Weighted cluster bounds for the spinless t–V model on the honeycomb lattice at n = 1/2

Spinless fermions move on an infinite two-dimensional lattice with sites A and B in each cell. Each cell's bonds, with the far end's cell offset in brackets, are A–B, B–A(1,0), B–A(0,1). Each site has three bonds.

  H = Σ_bonds [−t T_ij + V q_i q_j],

with T_ij = c†_i c_j + h.c. and q_i = n_i − ½. Here t = 1 and V = −0.5. There are n = 1/2 fermions per site, or 1 per cell, and e is the ground-state energy per site. How well do clusters of 2 to 14 sites bound e from below?

Bounds are rounded outwards (lower ones down, upper ones up), and a tiny safety margin can shift even round values. Unless stated otherwise, gaps and percentages come from the printed numbers.

Single bonds. First write H as a sum of two-site operators h.
  3 per cell: h = −T_12 − 0.5 q_1 q_2. With N = 0 to 2 fermions the lowest levels are −0.125, −0.875 and −0.125.
The minima add, so e ≥ 3 × (−0.875)/2 = −1.3125.

Upper bounds come from trial states. Uncorrelated sites, filled at random, have energy 0. A Hartree–Fock state with about equal densities on all sites gives e ≤ −0.7355. Separate strips holding 11/12 of the bonds, in matrix-product states of bond dimension 50, give e ≤ −0.6934. A gap is the distance from a lower bound to −0.7355, relative to the energy 0.7355 gained over the uncorrelated sites.

Anderson's clusters. Averaging a ground state over the lattice's symmetries keeps its energy and gives equivalent terms equal means. All sites are equivalent. So if a cluster operator h has the same total coefficient, for each type of term, as one cell of H, then 2e = ⟨h⟩, which is at least the lowest level λ of h over all sectors of particle number. Particle–hole symmetry makes a chemical potential unnecessary. A cluster's means refer to the lowest state of h, or to a mixture if there are several. The table gives the lower bound on e when each total is shared equally, and when the shares are optimized. Sites are named by position, so B10 is site B of cell (1,0).
row | sites | shape | bonds | largest sector | equal weights | optimized | gap | seconds
(a) | A00 B00 A01 | path | 2 | 3 | −0.9711 | −0.9711 | 32% | <0.1
(b) | A00 B00 A01 A10 | star | 3 | 6 | −0.8126 | −0.8126 | 10% | <0.1
(c) | A01 B01 A10 B10 A11 | path | 4 | 10 | −0.9393 | −0.9213 | 25% | <0.1
(d) | A00 B00 A01 B01 A10 | tree | 4 | 10 | −0.8970 | −0.8098 | 10% | <0.1
(e) | B00 A01 B01 A10 B10 A11 | 6-ring | 6 | 20 | −0.9213 | −0.9213 | 25% | <0.1
(f) | A01 B01 A02 B10 A11 B11 | tree | 5 | 20 | −0.8335 | −0.8078 | 9.8% | <0.1
(g) | A00 B00 A01 B01 A10 B10 A11 | 6-ring, one dangling site | 7 | 35 | −0.8651 | −0.8093 | 10% | 0.1
(h) | A01 B01 A02 B02 B10 A11 B11 | tree | 6 | 35 | −0.8779 | −0.8077 | 9.8% | 0.1
(i) | A01 B01 A02 B02 B10 A11 B11 A12 | 6-ring, two dangling sites | 8 | 70 | −0.8605 | −0.8076 | 9.8% | 0.3
(j) | A01 B01 A02 A10 B10 A11 B11 A20 | tree | 7 | 70 | −0.8336 | −0.7930 | 7.8% | 0.1
(k) | A01 B01 A02 B02 B10 A11 B11 A12 A21 | 6-ring, three dangling sites | 9 | 126 | −0.8390 | −0.7929 | 7.8% | 0.3
(l) | B00 A01 B01 A02 B02 A10 B10 A11 B11 A12 | two 6-rings | 11 | 252 | −0.8636 | −0.8049 | 9.4% | 0.3
(m) | A01 B01 A02 B02 B10 A11 B11 A12 B12 A21 | 6-ring, four dangling sites | 10 | 252 | −0.8450 | −0.7925 | 7.7% | 0.4
(n) | A01 B01 A02 B02 A10 B10 A11 B11 A12 A20 B20 A21 | two 6-rings, two dangling sites | 13 | 924 | −0.8194 | −0.7691 | 4.6% | 2
(o) | B02 A11 B11 A12 B12 A13 B20 A21 B21 A22 B22 A31 | 6-ring, six dangling sites | 12 | 924 | −0.8380 | −0.7866 | 6.9% | 0.6
(p) | A01 B01 A02 B02 B10 A11 B11 A12 B12 A20 B20 A21 B21 A22 | three 6-rings, one dangling site | 16 | 3432 | −0.8301 | −0.7689 | 4.5% | 27
(q) | A02 B02 A03 A11 B11 A12 B12 A13 B20 A21 B21 A22 B22 A31 | 6-ring, eight dangling sites | 14 | 3432 | −0.8131 | −0.7684 | 4.5% | 5
With equal weights (c), (d), (e), (f), (g), (h), (i), (j), (k), (l), (m), (n), (o), (p) and (q) each lose to some smaller cluster. Optimized, (d) with 5 sites beats every equal-weight row. At equal size, optimized (f) beats (e), (h) beats (g), (j) beats (i), (m) beats (l) and (q) beats (p) despite having fewer bonds.

Number the sites as listed, from 1. Row (c) has bonds 12 25 34 45. Its optimized weights round to
  h = −1.03(T_12 + T_34)/2 − 1.97(T_25 + T_45)/2 − 0.58(q_1 q_2 + q_3 q_4)/2 − 0.92(q_2 q_5 + q_4 q_5)/2.
With 0, 1, 2, … fermions the lowest levels are about −0.38, −1.47, −1.843, −1.843, −1.47, −0.38. The proved minimum gives e ≥ −1.8426/2 = −0.9213.

Row (d) has bonds 12 23 25 34. Its optimized weights round to
  h = −1.96(T_12 + T_25)/2 − 0.98 T_23 − 0.06 T_34 − 0.94(q_1 q_2 + q_2 q_5)/2 − 0.44 q_2 q_3 − 0.12 q_3 q_4.
The levels are about −0.38, −1.617, −1.620, −1.620, −1.617, −0.38. The proved minimum gives e ≥ −1.6205/2 ≥ −0.8103. A separate certificate, not shown, has less rounded coefficients, and its own minimum over all particle numbers gives −0.8098.

Row (f) has bonds 12 23 25 45 56. Its optimized weights round to
  h = −2.01(T_12 + T_23 + T_45 + T_56)/4 − 0.99 T_25 − 1.02(q_1 q_2 + q_2 q_3 + q_4 q_5 + q_5 q_6)/4 − 0.48 q_2 q_5.
The levels are about −0.38, −1.33, −1.615, −1.615, −1.615, −1.33, −0.38. The proved minimum gives e ≥ −1.6155/2 ≥ −0.8078.

Row (k) has bonds 12 23 26 34 48 56 67 78 79. In its certificate, h is the sum over rows of the coefficient times the average of the operators.
operators | equal share | mean at equal shares (uncertified) | optimized coefficient, rounded
T_ij, total −3:
  T_12, T_79 | 2/9 | 0.71 | −0.87
  T_23, T_78 | 2/9 | 0.53 | −0.88
  T_26, T_67 | 2/9 | 0.41 | −1.17
  T_34, T_48 | 2/9 | 0.66 | −0.01
  T_56 | 1/9 | 0.80 | −0.07
q_i q_j, total −1.5:
  q_1 q_2, q_7 q_9 | 2/9 | −0.12 | −0.37
  q_2 q_3, q_7 q_8 | 2/9 | −0.06 | −0.4
  q_2 q_6, q_6 q_7 | 2/9 | −0.03 | −0.49
  q_3 q_4, q_4 q_8 | 2/9 | −0.10 | −0.01
  q_5 q_6 | 1/9 | −0.16 | −0.23
The levels are about −0.38, −1.13, −1.586, −1.587, −1.586, −1.586, −1.587, −1.586, −1.13, −0.38. The proved minimum gives e ≥ −1.5874/2 = −0.7937. A separate certificate with less rounded coefficients gives −0.7929. Equal weights let ⟨T_56⟩ exceed ⟨T_26⟩ by 0.39, and the optimum brings both to about 0.56. Site 4 ends up nearly unused.

Reweighting (k) gains 0.0461, or 45% of its gap at equal weights. By the unrounded bounds of separate runs, reweighting only T_ij gives 96% of that gain and only q_i q_j gives 54%.

The gap 0.0574 of (k) splits among the terms of H by the difference of their uncertified means:
term | coefficient per site | mean in the bound | in the best trial state | part of the gap
T_ij | −1.5 | 0.563 | 0.525 | 0.057
q_i q_j | −0.75 | −0.0686 | −0.0689 | 0.0002

Result: −0.7684 ≤ e ≤ −0.7355, a gap of 4.5%. The lower bound comes from row (q), by a separate certificate that is not shown.